The bottom of a frustrated band on an infinite decorated chain of four sites per cell

The operator cᵢ† puts a particle on site i. H is the sum of h over all shifts of the site numbers by multiples of 4. Enclose the lowest one-particle energy E₀ for
  (a) h = (−2c₁†c₃ + c₁†c₄ − 2c₂†c₄ + c₃†c₄ + c₃†c₅ − 2c₃†c₇ − 2c₄†c₇ + h.c.) + 2c₁†c₁ + 2c₂†c₂ + 2c₃†c₃ − c₄†c₄
  (b) h = (−c₁†c₃ + c₁†c₄ − c₂†c₄ − 2c₃†c₄ + c₃†c₅ − 2c₃†c₇ − c₄†c₇ + h.c.) + c₁†c₁ + c₃†c₃ + c₄†c₄
  (c) h = (−c₁†c₃ + 2c₁†c₄ + 2c₂†c₄ − c₃†c₄ + 2c₃†c₅ − c₃†c₇ − c₄†c₇ + h.c.) + 2c₄†c₄
  (d) h = (−2c₁†c₃ − 2c₁†c₄ + c₂†c₄ + c₃†c₄ + c₃†c₅ − 2c₃†c₇ − 2c₄†c₇ + h.c.) + 2c₁†c₁ + c₂†c₂ + c₃†c₃

Bounds are rounded outwards (lower ones down, upper ones up). Percentages come from the rounded numbers as printed.

(a) For amplitudes that gain a phase z = exp(ik) per cell, H becomes
  [2, 0, −2 + z⁻¹, 1]
  [0, 2, 0, −2]
  [−2 + z, 0, 2 − 2z − 2z⁻¹, 1 − 2z⁻¹]
  [1, −2, 1 − 2z, −1]
Making every hopping negative can only lower E₀, as replacing ψ by |ψ| shows. The least ratio Hψ/ψ of any positive ψ is then a lower bound (Barta). With all hoppings negative and z = 1, (3, 2, 6, 5) goes to (−17, −6, −36, −30), so E₀ ≥ −6.

With the true signs, and x = cos k in [−1, 1], the leading minors of H + 3.6 are
  5.6
  31.36
  −103.04x + 147.616 ≥ 44.576, least at x = 1
  −44.8x² + 9.536x + 90.2016 ≥ 35.8656, least at x = −1
The last is never negative and the others are positive, so by Sylvester's criterion E₀ ≥ −3.6. But det(H + 3.5) = −44x² + 22.5x + 64.6875 is −1.8125 at x = −1, so a level lies below −3.5.

Hence −3.6 ≤ E₀ ≤ −3.5, a gap of 2.1% of the upper bound's depth below the spectrum's mean (at 5/4). Numerically (uncertified) E₀ ≈ −3.5050, so the lower bound has 95% of the slack.

(b) Now H(z) is
  [1, 0, −1 + z⁻¹, 1]
  [0, 0, 0, −1]
  [−1 + z, 0, 1 − 2z − 2z⁻¹, −2 − z⁻¹]
  [1, −1, −2 − z, 1]
With all hoppings negative and z = 1, (4, 1, 9, 5) goes to (−19, −5, −50, −27), so E₀ ≥ −50/9 ≥ −5.56.

With the true signs, the leading minors of H + 4.7 are
  5.7
  26.79
  −97.76x + 143.303 ≥ 45.543, least at x = 1
  −18.8x² − 634.192x + 653.7971 ≥ 0.8051, least at x = 1
So E₀ ≥ −4.7. But det(H + 4.6) = −18.4x² − 598.944x + 599.9936 is −17.3504 at x = 1, so a level lies below −4.6.

Hence −4.7 ≤ E₀ ≤ −4.6, a gap of 1.9% of the upper bound's depth below the spectrum's mean (at 3/4). Numerically E₀ ≈ −4.6958, so the upper bound has 96% of the slack.

(c) Now H(z) is
  [0, 0, −1 + 2z⁻¹, 2]
  [0, 0, 0, 2]
  [−1 + 2z, 0, −z − z⁻¹, −1 − z⁻¹]
  [2, 2, −1 − z, 2]
With all hoppings negative and z = 1, (7, 2, 9, 5) goes to (−37, −10, −49, −26), so E₀ ≥ −49/9 ≥ −5.45.

With the true signs, the leading minors of H + 3.9 are
  3.9
  15.21
  −14.82x + 39.819 ≥ 24.999, least at x = 1
  −62.4x² − 87.058x + 149.6321 ≥ 0.1741, least at x = 1
So E₀ ≥ −3.9. But det(H + 3.8) = −60.8x² − 78.624x + 129.2576 is −10.1664 at x = 1, so a level lies below −3.8.

Hence −3.9 ≤ E₀ ≤ −3.8, a gap of 2.3% of the upper bound's depth below the spectrum's mean (at 1/2). Numerically E₀ ≈ −3.8984, so the upper bound has 98% of the slack.

(d) Now H(z) is
  [2, 0, −2 + z⁻¹, −2]
  [0, 1, 0, 1]
  [−2 + z, 0, 1 − 2z − 2z⁻¹, 1 − 2z⁻¹]
  [−2, 1, 1 − 2z, 0]
With all hoppings negative and z = 1, (4, 1, 8, 5) goes to (−26, −4, −51, −33), so E₀ ≥ −33/5 = −6.6.

With the true signs, the leading minors of H + 3.8 are
  5.8
  27.84
  −92.16x + 109.632 ≥ 17.472, least at x = 1
  76.8x² − 238.848x + 162.4016 ≥ 0.3536, least at x = 1
So E₀ ≥ −3.8. But det(H + 3.7) = 75.2x² − 219.772x + 134.8281 is −9.7439 at x = 1, so a level lies below −3.7.

Hence −3.8 ≤ E₀ ≤ −3.7, a gap of 2.1% of the upper bound's depth below the spectrum's mean (at 1). Numerically E₀ ≈ −3.7967, so the upper bound has 97% of the slack.